2 particles with the Coulomb repulsion 1/r in a periodic 3D cell

2 identical classical particles lie in a periodic cell of volume 2, which is a cube. They and their images interact by v(r) = 1/r, in a uniform neutralizing background. Enclose e₀, the least value of the energy per particle e.

Bounds, including the one on the difference from the infinite crystal, are rounded outwards (lower ones down, upper ones up). Gaps come from the printed bounds.

The edges are 1.26, 1.26, 1.26, and the wave exp(2πik·x) with indices (n₁ n₂ n₃) has k² = q/1.587, where q = n₁² + n₂² + n₃². Take Ewald's split v = s + w with s = erfc(√π r)/r, and let a hat denote the Fourier transform. Then e = b + ½ Σ s(r) + ½ Σ m ŵ(k). The first sum is over a particle's partners and images, averaged over particles, and the second over k ≠ 0, with m = |Σ exp(2πik·x)|²/4. The constant is b = [−ŝ(0) − w(0)]/2 = −1.5. Both sums are nonnegative, and a particle's own images give 0.00381, so e₀ ≥ −1.4962.

A Bravais lattice fits if its reciprocal basis has integer indices with determinant ±2. The best found are:
basis | q | first three r (partners) | ½ Σ s | ½ Σ m ŵ | e, at most
(1 0 1) (0 1 1) (0 1 −1) | 2, 2, 2 | 1.091 (8), 1.26 (6), 1.782 (12) | 0.0266737331 | 0.0290955154 | −1.444230751
(1 0 0) (0 1 1) (0 1 −1) | 1, 2, 2 | 0.891 (4), 1.26 (6), 1.543 (8) | 0.06143 | 0.08142 | −1.3571
(1 0 0) (0 1 0) (0 0 2) | 1, 1, 4 | 0.63 (2), 1.26 (6), 1.409 (8) | 0.1865 | 0.1495 | −1.164
None of 303 numerical descents beats the first.

Following Delsarte and Yudin, move a function g(x) = Σ g_k cos(2πk·x)/2 from the first sum to the second. Both stay nonnegative if g lies below s summed over images and g_k ≥ −ŵ(k), and the bound rises by [g₀ − g(0)]/2. Linear programs find g, and Taylor bounds on boxes prove the inequality. Gaps are relative to the 0.0558 between b and the upper bound. Unused waves have g_k = 0, so their ½ Σ m ŵ is dropped, which is listed for the best trial on the same scale. The relaxed (dual) optimum can give an unused wave an impossible m ≤ −0.002, and the first with k² < 5.5 is named.
q up to | waves | lower bound | gap | dropped | violated | seconds
1 | 6 | −1.4734 | 52% | 52% | – | 0.1
3 | 26 | −1.444377 | 0.26% | 0.26% | – | 0.1 (second of two passes)
5 | 56 | −1.44423787 | 0.013% | under 0.1% | – | 0.1 (second of two passes)
6 | 80 | −1.444230824 | 0.00013% | under 0.1% | – | 0.1 (second of two passes)
So −1.444230824 ≤ e₀ ≤ −1.444230751. The smallest gaps also reflect the solver's tolerance, which tightens from row to row.

The waves of the best certificate, with m averaged over those related by symmetry (uncertified; 0 means zero within the solvers' tolerance):
indices | number | q | k | ŵ | ŵ + g_k | m, relaxed | m, trial
(1 0 0) | 6 | 1 | 0.794 | 0.0698 | 0.00073 | 0 | 0
(1 1 0) | 12 | 2 | 1.122 | 0.00483 | 0 | 1 | 1
(1 1 1) | 8 | 3 | 1.375 | 0.000445 | 0.00025 | 0 | 0
(2 0 0) | 6 | 4 | 1.587 | 4.61×10⁻⁵ | 0 | 1 | 1
(2 1 0) | 24 | 5 | 1.775 | 5.09×10⁻⁶ | 7.7×10⁻⁵ | 0 | 0
(2 1 1) | 24 | 6 | 1.944 | 5.87×10⁻⁷ | 0 | 1 | 1

The infinite bcc crystal has e = −1.4442307515. The trial matches that, and nothing in this cell is more than 7.3×10⁻⁸ lower.